# A lower bound from separate bonds, with squares for the couplings between them: 8 electrons in 6 orbitals of azomethane with its C4–H10 bond stretched to 1.25 Å

Azomethane (C₂H₆N₂, SMILES C/N=N/C, with its heavy atoms numbered from the left), with its C4–H10 bond stretched from 1.09 to 1.25 Å. We keep 8 electrons in 6 atom-centred combinations of RHF/6-31G* orbitals, and freeze the other 24. They are 1 = sp(N3), 2 = sp(N2), 3 = p(N2), 4 = p(N3), 5 = sp(C4→H10), 6 = s(H10). Only the Coulomb integrals (pp|qq) and the larger exchange integrals (pq|pq) are kept, and the mean field of the others is included in h.

H = Σ h_pq E_pq + ½ Σ (pq|rs) (E_pq E_rs − δ_qr E_ps), where E_pq = a†_p↑ a_q↑ + a†_p↓ a_q↓. It is defined by these rounded integrals, in units of 5 millihartree, with h_pq = h_qp and (pq|rs) = (qp|rs) = (rs|pq). Any others are zero.
h11 = −672, h22 = −667, h33 = −633, h44 = −653, h55 = −506, h66 = −432, h12 = 16, h15 = 19, h16 = −7, h26 = −7, h34 = −36, h56 = −63
(11|11) = 157, (11|22) = 58, (11|33) = 66, (11|44) = 128, (11|55) = 57, (11|66) = 40, (22|22) = 155, (22|33) = 128, (22|44) = 66, (22|55) = 47, (22|66) = 46, (33|33) = 143, (33|44) = 75, (33|55) = 47, (33|66) = 42, (44|44) = 143, (44|55) = 62, (44|66) = 44, (55|55) = 153, (55|66) = 91, (66|66) = 155
(14|14) = 16, (23|23) = 16

Proved bounds are rounded outwards, the gaps between them come from the printed numbers, and a number after “at most” is rounded up. Means, estimates and other approximate numbers below are rounded one at a time, so a list of them can miss its exact total in the last digit, and one that shows as zero may just be small. The bounds and gains that are used to compare choices come from unrounded coefficients, so a proof with rounded ones can differ from them. Choices that are combined are tuned again together, so their gains do not simply add.

The aim is to bound the lowest energy E of 8 electrons from below, while solving nothing larger than two orbitals. Write E12 for E_pq with p = 1 and q = 2, n1 = E11, T12 = E12 + E21, d1 = n1 (n1 − 1)/2 for double occupation, and |X|² = X†X.

An exchange integral K = (pq|pq) contributes −½ K n_p n_q − 2K S_p·S_q + K P_pq to H, where S_p is the spin in orbital p and P_pq = (E_pq² + E_qp²)/2 moves a pair. Between fragments, count its first term as part of the Coulomb repulsion.

## Choosing the fragments

Keep together pairs of orbitals that form bonds in the Hartree–Fock state, and give each fragment the number of electrons that it has there, rounded:
A: orbital 1, with two electrons
B: orbital 2, with two electrons
C: orbitals 3 and 4, joined by h34 = −36, with two electrons
F: orbitals 5 and 6, joined by h56 = −63, with two electrons
Solving each bond in the mean field of the rest gives occupations near m = (2, 2, 1, 1, 1.1, 0.9). The potential that these put on each orbital from the other fragments is (400.7, 395.1, 461.5, 479.8, 317, 258). Measure each fragment's excess of electrons Q, and each bond's dipole D, from them:
QA = n1 − 2, QB = n2 − 2, QC = n3 + n4 − 2, QF = n5 + n6 − 2
DC = (n3 − n4)/2, DF = (n5 − n6)/2 − 0.1

Then, with the mean field's double counting as the constant,
H = −1556.9 + HA + HB + HC + HF + W + 16 T12 + 19 T15 − 7 T16 − 7 T26 − 32 S1·S4 + 16 P14 − 32 S2·S3 + 16 P23
HA = −271.3 n1 + 157 d1
HB = −271.9 n2 + 155 d2
HC = −171.5 n3 − 173.2 n4 + 143 d3 + 143 d4 + 75 n3 n4 − 36 T34
HF = −189 n5 − 174 n6 + 153 d5 + 155 d6 + 91 n5 n6 − 63 T56
W = 58 QA QB + 93 QA QC + 48.5 QA QF − 54 QA DC + 17 QA DF + 93 QB QC + 46.5 QB QF + 54 QB DC + QB DF + 48.75 QC QF + 11.5 QC DF − 8.5 QF DC − 13 DC DF

## A trial state

Each bond's lowest singlet comes from a 3 × 3 matrix. With the electrons created in the order of their orbitals, up before down, the fragments' states are close to
φA = |2⟩, with ⟨HA⟩ ≈ −385.60
φB = |2⟩, with ⟨HB⟩ ≈ −388.80
φC = 31|20⟩ + 50|↑↓⟩ − 50|↓↑⟩ + 32|02⟩, with ⟨HC⟩ ≈ −315.33 and ⟨DC²⟩ ≈ 0.28
φF = 43|20⟩ + 50|↑↓⟩ − 50|↓↑⟩ + 35|02⟩, with ⟨HF⟩ ≈ −370.97 and ⟨DF²⟩ ≈ 0.38
From the unrounded means, their product Φ has an energy of about −3017.61. Mixing in a little of what the couplings do to it, in amounts that are tuned numerically with the whole of H, gives
ψ = (1 + 0.04 DC DF − 0.11 E51 − 0.02 E52 + 0.05 E61 + 0.03 E62) Φ
and summing exactly over its determinants shows that E ≤ −3022.00.

## A first bound

Each T lies between −2 and 2, so the hops between fragments contribute at least −98. Each P_pq − 2 S_p·S_q is at least −1, as its two parts act on different occupations, so the exchange contributes at least −32. W has only cross terms, and since 2xy ≥ −x² − y², it becomes a sum of squares once enough of each Q² and D² is added. What is added is subtracted from that fragment's Hamiltonian. The amounts are tuned numerically. A Q² costs nothing so long as the fragment still prefers its own number of electrons, but a D² costs its mean value, so the tuning keeps those small.

Completing squares exactly, with the last Q eliminated, confirms that
W + 102.3 QA² + 103.1 QB² + 42.8 QC² + 72.3 QF² + 24.2 DC² + 4.9 DF² ≥ 0.
Subtract from each fragment's Hamiltonian all the terms that were added for it to complete squares, and also μQ, with μ = 13, which changes nothing as the Q add up to zero. Its lowest levels with each number of electrons, rounded down, are then these.

| fragment | 0 | 1 | 2 | 3 | 4 |
| --- | --- | --- | --- | --- | --- |
| A | −383.20 | −360.60 | −385.60 | none | none |
| B | −386.40 | −362.00 | −388.80 | none | none |
| C | −145.20 | −244.22 | −323.07 | −321.92 | −300.60 |
| F | −263.25 | −305.47 | −372.86 | −358.59 | −369.25 |

Adding the lowest of each gives E ≥ −1556.9 − 98 − 32 − 385.6 − 388.8 − 323.07 − 372.86 = −3157.23.

The lower bound is at most 135.23 below the upper bound. Evaluating each nonnegative part in ψ shows where that slack lies.

| part | slack |
| --- | --- |
| the bound on the hops | 89.33 |
| the bound on the exchange | 32.00 |
| the quadratic form | 11.91 |
| fragment A, above its lowest level | 0.60 |
| fragment B, above its lowest level | 0.07 |
| fragment C, above its lowest level | 0.88 |
| fragment F, above its lowest level | 0.45 |
| rounding of the total and of the rows above | −0.01 |

## What to improve

The couplings lower the energy from Φ to ψ by only about 4.39, as they act at second order, while this bound pays for them at first order. The cure is to use squares whose large part gives zero on Φ.

For the hops, it may help to use each bond's bonding and antibonding orbitals, which are nearly full and nearly empty unless the bond is stretched. Name them after the bond, with a star for antibonding. Before normalizing, simple ones are
C = (1, 1) and C* = (1, −1) on orbitals 3 and 4, with ⟨nC*⟩ ≈ 0.10 in φC
F = (1, 1) and F* = (1, −1) on orbitals 5 and 6, with ⟨nF*⟩ ≈ 0.03 in φF
Between the normalized orbitals, the hops are
16 T(1, 2) + (12/√2) T(1, F) + (26/√2) T(1, F*) − (7/√2) T(2, F) + (7/√2) T(2, F*)

With the best coefficients, better squares would gain this much (computed, not proved).

| better squares for | gain |
| --- | --- |
| the hops as they stand | 81.78 |
| the hops in terms of bonding and antibonding orbitals | 84.76 |
| the exchange | 28.94 |
| the dipoles | 9.23 |

Combined with the exchange and the dipoles, the two ways of treating the hops would gain about 123.44 and 127.72 in all, when tuned together. Treat the hops in terms of bonding and antibonding orbitals, the exchange and the dipoles.

Besides rounding, two things can make a proof fall short: its tuning leaves safety margins, and it doesn't split a coupling between two fragments if either unrounded part would be under a fifth of it.

## Squares for the hops that Pauli's principle blocks

A hop τ T between two nearly full orbitals p and q can hardly act. Summing over spin, |α a_p† − τ a_q†|²/α = τ T_pq + α (2 − n_p) + (τ²/α)(2 − n_q), in which both new terms nearly vanish on Φ. Between two nearly empty orbitals, use |α a_p + τ a_q|²/α in the same way. With α tuned, and rounding up,
16 T(1, 2) + 20(2 − n1) + 12.8(2 − n2) ≥ 0
(12/√2) T(1, F) + 10.5(2 − n1) + 6.86(2 − nF) ≥ 0
−(7/√2) T(2, F) + 4.9(2 − n2) + 5.01(2 − nF) ≥ 0

## Squares for the charge transfer

Let [Q > 0] and [Q < 0] project on too many and too few electrons in the fragment of orbital p. Removing an electron from p either starts from Q > 0 or ends at Q < 0, so, summing over spin,
|α a_p [Q > 0] + τ a_q|²/α + |α′ a_p† [Q < 0] − τ a_q†|²/α′ = τ T_pq + α n_p [Q > 0] + (τ²/α) n_q + α′ (2 − n_p) [Q < 0] + (τ²/α′)(2 − n_q).
The terms with α and α′ act only on ionized fragments, whose levels have room to come down. A hop's coefficient can be split into a part τ for each of its ends, to use the room in both fragments. With tuned values, and rounding up,
(26/√2) T(1, F*) + 83.4 nF* [QF > 0] + 4.06 n1 + 50.3(2 − nF*) [QF < 0] + 6.72(2 − n1) ≥ 0
(5/√2) T(2, F*) + 18(2 − n2) [QB < 0] + 0.7(2 − nF*) ≥ 0
(2/√2) T(2, F*) + 6.3 nF* [QF > 0] + 0.32 n2 + 4.8(2 − nF*) [QF < 0] + 0.42(2 − n2) ≥ 0

## Squares for the exchange

The spin S_p of one orbital in a bond turns the bond's singlet into its triplet. So does the anti-Hermitian spin current S_pq − S_qp, where S_pq = ½ a_p† σ a_q with σ the Pauli matrices. A combination Y of the two annihilates the singlet if, apart from its sign, the current's coefficient is the covalent amplitude divided by the sum of the ionic ones. Rounding that gives
Y3 = S3 − 0.79(S34 − S43)
Y4 = S4 + 0.79(S34 − S43)

The spin of a filled or empty orbital gives zero on Φ as it is, so there Y_p = S_p. For a spin S_r in another fragment, summing over components, |α Y_p + ½ τ S_r|²/α = τ S_p·S_r + α |Y_p|² + (τ²/4α) S_r², and α can grow until an excited level of p's fragment comes down to its ground state. With tuned values, and rounding up,
−32 S1·S4 + 9.59|Y4|² + 26.7 S1² ≥ 0
−32 S2·S3 + 10.81|Y3|² + 23.7 S2² ≥ 0

Removing a pair from orbital p, with b_p = a_p↓ a_p↑, either starts from Q > 0 in its fragment or ends at Q < −1. With brackets for the projectors on these, and e_p = 1 − n_p + d_p for an empty orbital, the squares |α b_p [Q > 0] + τ b_q|²/α + |α′ b_p† [Q < −1] + τ b_q†|²/α′ give, after rounding up,
16 P14 + 73.5 e1 [QA < −1] + 3.49 e4 ≥ 0
16 P23 + 63.6 e2 [QB < −1] + 4.03 e3 ≥ 0

## Squares for the dispersion

Give half of each product of two dipoles to each of its bonds. The terms of W with a dipole are then Σ D V, where the fields are
VC = −54 QA + 54 QB − 8.5 QF − 6.5 DF
VF = 17 QA + QB + 11.5 QC − 6.5 DC
D doesn't vanish on a bond's state φ, but the anti-Hermitian current E_pq − E_qp excites φ in nearly the same way. So R = D + y (E_pq − E_qp) nearly annihilates it, when y minimizes the length of Rφ:
RC = DC − 0.31(E34 − E43), with ⟨|RC|²⟩ ≈ 0.000 in φC
RF = DF − 0.39(E56 − E65), with ⟨|RF|²⟩ ≈ 0.001 in φF
The current drops out of the cross term of the square w |R + V/2w|² = w |R|² + D V + V²/4w, because it commutes with V. That replaces D V by −V²/4w, a polarization energy, and subtracts w |R|² from the bond's Hamiltonian. So w can grow until that brings one of the bond's other levels down to φ. Tuning all the coefficients together gives w = 58.9 for C and w = 28.2 for F. What is left of W is its terms with two Q, which we call W′.

## The improved bound

Completing squares exactly, with the last Q eliminated, confirms that
W′ − VC²/235.6 − VF²/112.8 + 61.1 QA² + 62.7 QB² + 47.8 QC² + 4.2 QF² + 0.7 DC² + DF² ≥ 0.
Subtract from each fragment's Hamiltonian all the terms that were added for it to complete squares, and also μQ, with μ = 1, which changes nothing as the Q add up to zero. Its lowest levels with each number of electrons, rounded down, are then these.

| fragment | 0 | 1 | 2 | 3 | 4 |
| --- | --- | --- | --- | --- | --- |
| A | −390.34 | −392.71 | −393.72 | none | none |
| B | −384.64 | −387.82 | −389.44 | none | none |
| C | −196.72 | −266.37 | −317.03 | −316.42 | −296.60 |
| F | −150.44 | −372.20 | −373.18 | −372.22 | −252.50 |

Adding the lowest of each gives E ≥ −1556.9 − 393.72 − 389.44 − 317.03 − 373.18 = −3030.27.

The lower bound is at most 8.27 below the upper bound. Evaluating each nonnegative part in ψ shows where that slack lies.

| part | slack |
| --- | --- |
| the squares for T(1, 2) | 0.26 |
| the squares for T(1, F) | 0.60 |
| the squares for T(1, F*) | 2.55 |
| the squares for T(2, F) | 0.15 |
| the squares for T(2, F*) | 1.53 |
| the squares for S1·S4 | 0.48 |
| the squares for P14 | 0.48 |
| the squares for S2·S3 | 0.04 |
| the squares for P23 | 0.59 |
| the square with RC | 0.28 |
| the square with RF | 0.16 |
| the quadratic form | 0.54 |
| fragment A, above its lowest level | 0.02 |
| fragment B, above its lowest level | 0.00 |
| fragment C, above its lowest level | 0.42 |
| fragment F, above its lowest level | 0.15 |
| rounding of the total and of the rows above | 0.02 |

## Result

So −3030.27 ≤ E ≤ −3022.00 is proved for this Hamiltonian. The window is 8.27 wide (about 41 millihartree). Diagonalizing in floating point gives E ≈ −3022.49, which isn't part of the proof.

# The same method for 8 electrons in 6 orbitals of azomethane

Azomethane (C₂H₆N₂, SMILES C/N=N/C, with its heavy atoms numbered from the left). Bond lengths in Å: N2–N3 1.25; C4–H10 1.10. We keep 8 electrons in 6 atom-centred combinations of RHF/6-31G* orbitals, and freeze the other 24. They are 1 = sp(N3), 2 = sp(N2), 3 = p(N2), 4 = p(N3), 5 = sp(C4→H10), 6 = s(H10). Only the Coulomb integrals (pp|qq) and the larger exchange integrals (pq|pq) are kept, and the mean field of the others is included in h. Off-diagonal elements of h that are smaller than 20 millihartree are dropped.

H = Σ h_pq E_pq + ½ Σ (pq|rs) (E_pq E_rs − δ_qr E_ps), where E_pq = a†_p↑ a_q↑ + a†_p↓ a_q↓. It is defined by these rounded integrals, in units of 5 millihartree, with h_pq = h_qp and (pq|rs) = (qp|rs) = (rs|pq). Any others are zero.
h11 = −674, h22 = −667, h33 = −634, h44 = −655, h55 = −515, h66 = −438, h12 = 16, h15 = 19, h16 = −8, h26 = −7, h34 = −36, h56 = −80
(11|11) = 157, (11|22) = 58, (11|33) = 66, (11|44) = 128, (11|55) = 57, (11|66) = 42, (22|22) = 155, (22|33) = 128, (22|44) = 66, (22|55) = 47, (22|66) = 47, (33|33) = 143, (33|44) = 75, (33|55) = 47, (33|66) = 43, (44|44) = 143, (44|55) = 63, (44|66) = 46, (55|55) = 160, (55|66) = 99, (66|66) = 163
(14|14) = 16, (23|23) = 16

The aim is to bound the lowest energy E of 8 electrons from below, while solving nothing larger than two orbitals.

## Choosing the fragments

Keep together pairs of orbitals that form bonds in the Hartree–Fock state, and give each fragment the number of electrons that it has there, rounded:
A: orbital 1, with two electrons
B: orbital 2, with two electrons
C: orbitals 3 and 4, joined by h34 = −36, with two electrons
F: orbitals 5 and 6, joined by h56 = −80, with two electrons
Solving each bond in the mean field of the rest gives occupations near m = (2, 2, 1, 1, 1.1, 0.9). The potential that these put on each orbital from the other fragments is (402.5, 396, 462.4, 482.7, 318, 267). Measure each fragment's excess of electrons Q, and each bond's dipole D, from them:
QA = n1 − 2, QB = n2 − 2, QC = n3 + n4 − 2, QF = n5 + n6 − 2
DC = (n3 − n4)/2, DF = (n5 − n6)/2 − 0.1

Then, with the mean field's double counting as the constant,
H = −1566.1 + HA + HB + HC + HF + W + 16 T12 + 19 T15 − 8 T16 − 7 T26 − 32 S1·S4 + 16 P14 − 32 S2·S3 + 16 P23
HA = −271.5 n1 + 157 d1
HB = −271 n2 + 155 d2
HC = −171.6 n3 − 172.3 n4 + 143 d3 + 143 d4 + 75 n3 n4 − 36 T34
HF = −197 n5 − 171 n6 + 160 d5 + 163 d6 + 99 n5 n6 − 80 T56
W = 58 QA QB + 93 QA QC + 49.5 QA QF − 54 QA DC + 15 QA DF + 93 QB QC + 47 QB QF + 54 QB DC + 49.75 QC QF + 10.5 QC DF − 9.5 QF DC − 13 DC DF

## A trial state

Each bond's lowest singlet comes from a 3 × 3 matrix. With the electrons created in the order of their orbitals, up before down, the fragments' states are close to
φA = |2⟩, with ⟨HA⟩ ≈ −386.00
φB = |2⟩, with ⟨HB⟩ ≈ −387.00
φC = 32|20⟩ + 50|↑↓⟩ − 50|↓↑⟩ + 32|02⟩, with ⟨HC⟩ ≈ −314.52 and ⟨DC²⟩ ≈ 0.29
φF = 48|20⟩ + 50|↑↓⟩ − 50|↓↑⟩ + 36|02⟩, with ⟨HF⟩ ≈ −402.34 and ⟨DF²⟩ ≈ 0.41
From the unrounded means, their product Φ has an energy of about −3055.96. Mixing in a little of what the couplings do to it, in amounts that are tuned numerically with the whole of H, gives
ψ = (1 + 0.04 DC DF − 0.09 E51 − 0.02 E52 + 0.05 E61 + 0.03 E62) Φ
and summing exactly over its determinants shows that E ≤ −3059.94.

## A first bound

Each T lies between −2 and 2, so the hops between fragments contribute at least −100. Each P_pq − 2 S_p·S_q is at least −1, as its two parts act on different occupations, so the exchange contributes at least −32.

Completing squares exactly, with the last Q eliminated, confirms that
W + 103.3 QA² + 103.5 QB² + 41.5 QC² + 88.5 QF² + 24.3 DC² + 4.8 DF² ≥ 0.
Subtract from each fragment's Hamiltonian all the terms that were added for it to complete squares, and also μQ, with μ = 15, which changes nothing as the Q add up to zero. Its lowest levels with each number of electrons, rounded down, are then these.

| fragment | 0 | 1 | 2 | 3 | 4 |
| --- | --- | --- | --- | --- | --- |
| A | −383.20 | −359.80 | −386.00 | none | none |
| B | −384.00 | −359.50 | −387.00 | none | none |
| C | −136.00 | −240.53 | −322.30 | −321.43 | −297.80 |
| F | −324.05 | −339.73 | −404.29 | −378.47 | −401.05 |

Adding the lowest of each gives E ≥ −1566.1 − 100 − 32 − 386 − 387 − 322.3 − 404.29 = −3197.69.

The lower bound is at most 137.75 below the upper bound.

| part | slack |
| --- | --- |
| the bound on the hops | 92.03 |
| the bound on the exchange | 32.00 |
| the quadratic form | 11.85 |
| fragment A, above its lowest level | 0.48 |
| fragment B, above its lowest level | 0.07 |
| fragment C, above its lowest level | 0.74 |
| fragment F, above its lowest level | 0.58 |

## What to improve

The couplings lower the energy from Φ to ψ by only about 3.98, as they act at second order, while this bound pays for them at first order.

For the hops, it may help to use each bond's bonding and antibonding orbitals, which are nearly full and nearly empty unless the bond is stretched. Before normalizing, simple ones are
C = (1, 1) and C* = (1, −1) on orbitals 3 and 4, with ⟨nC*⟩ ≈ 0.09 in φC
F = (1, 1) and F* = (1, −1) on orbitals 5 and 6, with ⟨nF*⟩ ≈ 0.02 in φF
Between the normalized orbitals, the hops are
16 T(1, 2) + (11/√2) T(1, F) + (27/√2) T(1, F*) − (7/√2) T(2, F) + (7/√2) T(2, F*)

With the best coefficients, better squares would gain this much (computed, not proved).

| better squares for | gain |
| --- | --- |
| the hops as they stand | 84.48 |
| the hops in terms of bonding and antibonding orbitals | 87.95 |
| the exchange | 28.98 |
| the dipoles | 9.40 |

Combined with the exchange and the dipoles, the two ways of treating the hops would gain about 127.06 and 131.59 in all, when tuned together. Treat the hops in terms of bonding and antibonding orbitals, the exchange and the dipoles.

## Squares for the hops that Pauli's principle blocks

With α tuned, and rounding up,
16 T(1, 2) + 20.3(2 − n1) + 12.62(2 − n2) ≥ 0
(11/√2) T(1, F) + 9.55(2 − n1) + 6.34(2 − nF) ≥ 0
−(7/√2) T(2, F) + 4.79(2 − n2) + 5.12(2 − nF) ≥ 0

## Squares for the charge transfer

With tuned values, and rounding up,
(27/√2) T(1, F*) + 104 nF* [QF > 0] + 3.51 n1 + 51.5(2 − nF*) [QF < 0] + 7.08(2 − n1) ≥ 0
(4/√2) T(2, F*) + 17(2 − n2) [QB < 0] + 0.48(2 − nF*) ≥ 0
(3/√2) T(2, F*) + 11 nF* [QF > 0] + 0.41 n2 + 7.2(2 − nF*) [QF < 0] + 0.63(2 − n2) ≥ 0

## Squares for the exchange

The spin S_p of one orbital in a bond turns the bond's singlet into its triplet. So does the anti-Hermitian spin current S_pq − S_qp, where S_pq = ½ a_p† σ a_q with σ the Pauli matrices. A combination Y of the two annihilates the singlet if, apart from its sign, the current's coefficient is the covalent amplitude divided by the sum of the ionic ones. Rounding that gives
Y3 = S3 − 0.78(S34 − S43)
Y4 = S4 + 0.78(S34 − S43)

With tuned values, and rounding up,
−32 S1·S4 + 9.49|Y4|² + 27 S1² ≥ 0
−32 S2·S3 + 10.72|Y3|² + 23.9 S2² ≥ 0

Removing a pair from orbital p, with b_p = a_p↓ a_p↑, either starts from Q > 0 in its fragment or ends at Q < −1. With brackets for the projectors on these, and e_p = 1 − n_p + d_p for an empty orbital, the squares |α b_p [Q > 0] + τ b_q|²/α + |α′ b_p† [Q < −1] + τ b_q†|²/α′ give
16 P14 + 78.5 e1 [QA < −1] + 3.27 e4 ≥ 0
16 P23 + 68 e2 [QB < −1] + 3.77 e3 ≥ 0

## Squares for the dispersion

The terms of W with a dipole are then Σ D V, where the fields are
VC = −54 QA + 54 QB − 9.5 QF − 6.5 DF
VF = 15 QA + 10.5 QC − 6.5 DC
D doesn't vanish on a bond's state φ, but the anti-Hermitian current E_pq − E_qp excites φ in nearly the same way. So R = D + y (E_pq − E_qp) nearly annihilates it, when y minimizes the length of Rφ:
RC = DC − 0.32(E34 − E43), with ⟨|RC|²⟩ ≈ 0.000 in φC
RF = DF − 0.41(E56 − E65), with ⟨|RF|²⟩ ≈ 0.001 in φF
Tuning all the coefficients together gives w = 66.5 for C and w = 29.3 for F.

## The improved bound

Completing squares exactly, with the last Q eliminated, confirms that
W′ − VC²/266 − VF²/117.2 + 58.7 QA² + 60.7 QB² + 50.1 QC² + 6.5 QF² + 0.6 DC² + 0.8 DF² ≥ 0.
Subtract from each fragment's Hamiltonian all the terms that were added for it to complete squares, and also μQ, with μ = −1, which changes nothing as the Q add up to zero. Its lowest levels with each number of electrons, rounded down, are then these.

| fragment | 0 | 1 | 2 | 3 | 4 |
| --- | --- | --- | --- | --- | --- |
| A | −389.16 | −391.89 | −393.02 | none | none |
| B | −382.88 | −386.08 | −387.82 | none | none |
| C | −209.44 | −269.86 | −315.85 | −315.35 | −300.20 |
| F | −169.59 | −402.61 | −403.94 | −401.76 | −271.31 |

Adding the lowest of each gives E ≥ −1566.1 − 393.02 − 387.82 − 315.85 − 403.94 = −3066.73.

The lower bound is at most 6.79 below the upper bound.

| part | slack |
| --- | --- |
| the squares for T(1, 2) | 0.19 |
| the squares for T(1, F) | 0.49 |
| the squares for T(1, F*) | 2.08 |
| the squares for T(2, F) | 0.09 |
| the squares for T(2, F*) | 1.35 |
| the squares for S1·S4 | 0.37 |
| the squares for P14 | 0.48 |
| the squares for S2·S3 | 0.04 |
| the squares for P23 | 0.55 |
| the square with RC | 0.20 |
| the square with RF | 0.12 |
| the quadratic form | 0.46 |
| fragment A, above its lowest level | 0.02 |
| fragment B, above its lowest level | 0.00 |
| fragment C, above its lowest level | 0.14 |
| fragment F, above its lowest level | 0.22 |
| rounding of the total and of the rows above | −0.01 |

## Result

So −3066.73 ≤ E ≤ −3059.94 is proved for this Hamiltonian. The window is 6.79 wide (about 34 millihartree). Diagonalizing in floating point gives E ≈ −3060.39, which isn't part of the proof.